Temple and Lehmann bounds for a Coulomb potential with an exponential well in the s wave

In the continuum in three dimensions, H = −½∇² + V(r) in atomic units, with V(r) = −1/r − 2e^(−r). Bound the lowest level E with ℓ = 0, using N-term polynomials in r times r e^(−1.5r) or in r² times r e^(−0.7r²) as reduced radial functions. Errors are relative to the binding energy.

Bounds are rounded outwards (lower ones down, upper ones up), and Temple's parameter ρ is rounded down. Errors and the gap come from the printed numbers.

Temple's bound, E ≥ ⟨H⟩ − σ²/(ρ − ⟨H⟩) with σ² = ⟨H²⟩ − ⟨H⟩², follows from (H − E)(H − ρ) ≥ 0. It needs a ρ above ⟨H⟩ and no higher than the rest of this sector's spectrum. Interval arithmetic shows V ≥ −0.001 − 1.735/r. That Coulomb potential, a constant plus ½[−b/r] with b = 3.47, adds ½[−b²/(2n + 2)²] to that constant for n nodes. It therefore has its second level at −0.001 + ½[−(3.47/4)²] ≈ −0.3773, so take ρ = −0.38. For reference, node counting gives −1.22953024 < E < −1.22953023. The tables give the N-term Ritz upper bound, that state's variance and Temple bound, and Lehmann's lower bound. Brackets give errors from the middle of the node count's interval.

For u = r e^(−1.5r), Hu/u = 0.5/r − 1.125 − 2e^(−r). ⟨1/r⟩ = 3/2 = 1.5 and ⟨e^(−r)⟩ = 27/64 = 0.421875, so ⟨H⟩ ≈ −1.21875. The square is 0.25/r² − 1.125/r + 1.265625 − 2e^(−r)/r + 4.5e^(−r) + 4e^(−2r), so ⟨H²⟩ ≈ 1.12500 − 1.68750 + 1.26563 − 1.68750 + 1.89844 + 0.86400 ≈ 1.7781 and σ² ≈ 0.2927. Temple subtracts 0.2927/0.8388 ≈ 0.3490.
With u normalized and ru added, the matrices of 1, H and H² are S ≈ [[1, 1], [1, 1.33333]], H ≈ [[−1.21875, −1.25781], [−1.25781, −1.13281]] and G ≈ [[1.77806, 0.910978], [0.910978, 2.9323]]. From the unrounded entries, Ritz's equation is λ² + 0.7265625λ − 0.6044312 ≈ 0. Lehmann's bound, the best Temple bound in the span, is the root below ρ of det(G − ρH − λ(H − ρS)), here λ² − 8.809171λ − 12.64290 ≈ 0.
N | Ritz | its σ² | its Temple bound | Lehmann
1 | −1.218 (0.94%) | 0.293 | −1.57 (28%) | −1.57 (28%)
2 | −1.2214 (0.66%) | 0.179 | −1.44 (17%) | −1.257 (2.2%)
3 | −1.2281 (0.12%) | 0.0307 | −1.265 (2.9%) | −1.2344 (0.40%)
4 | −1.22941 (0.0098%) | 0.00196 | −1.2318 (0.18%) | −1.22979 (0.021%)
6 | −1.22952929 (0.000077%) | 0.000126 | −1.22968 (0.012%) | −1.229558 (0.0023%)
8 | −1.22952997 (0.000022%) | 0.0000265 | −1.229562 (0.0026%) | −1.2295334 (0.00026%)
At N = 8 (90 ms), the Ritz state's innermost 1% of probability carries 88% of σ², and its outermost 1% carries 1%. The node count's ρ = −0.22 would take Lehmann's bound to −1.2295326 (0.00019%).

For u = r e^(−0.7r²), Hu/u = −1/r + 2.1 − 0.98r² − 2e^(−r). ⟨1/r⟩ = 0.4√35/√π ≈ 1.335116, ⟨r²⟩ = 15/14 ≈ 1.071429 and ⟨e^(−r)⟩ ≈ 0.4156922, so ⟨H⟩ ≈ −1.11650. The square is 1/r² − 4.2/r + 4.41 + 1.96r − 4.116r² + 0.9604r⁴ + 4e^(−r)/r − 8.4e^(−r) + 3.92r²e^(−r) + 4e^(−2r), so ⟨H²⟩ ≈ 2.80000 − 5.60749 + 4.41000 + 1.86916 − 4.41000 + 1.83750 + 2.70988 − 3.49181 + 1.27628 + 0.78906 ≈ 2.1826 and σ² ≈ 0.9360. Temple subtracts 0.9360/0.7365 ≈ 1.271.
Adding r²u gives S ≈ [[1, 1.07143], [1.07143, 1.91327]], H ≈ [[−1.1165, −1.22982], [−1.22982, −0.792709]] and G ≈ [[2.18258, 1.8501], [1.8501, 3.24467]]. From the unrounded entries, Ritz's equation is λ² + 0.383563λ − 0.819797 ≈ 0. Lehmann's is λ² − 0.0129911λ − 5.19299 ≈ 0.
N | Ritz | its σ² | its Temple bound | Lehmann
1 | −1.116 (9.2%) | 0.936 | −2.39 (94%) | −2.39 (94%)
2 | −1.117 (9.2%) | 0.911 | −2.36 (92%) | −2.28 (85%)
3 | −1.193 (3.0%) | 0.731 | −2.10 (71%) | −1.87 (52%)
4 | −1.195 (2.8%) | 0.736 | −2.10 (71%) | −1.86 (51%)
6 | −1.211 (1.5%) | 0.660 | −2.01 (63%) | −1.74 (42%)
8 | −1.218 (0.94%) | 0.608 | −1.95 (59%) | −1.67 (36%)
At N = 8 (1.8 s), the Ritz state's innermost 1% of probability carries 82% of σ², and its outermost 1% carries 1%.

With ρ = −0.38, the tables give at best −1.2295334 ≤ E ≤ −1.22952997, a gap of 0.00028%.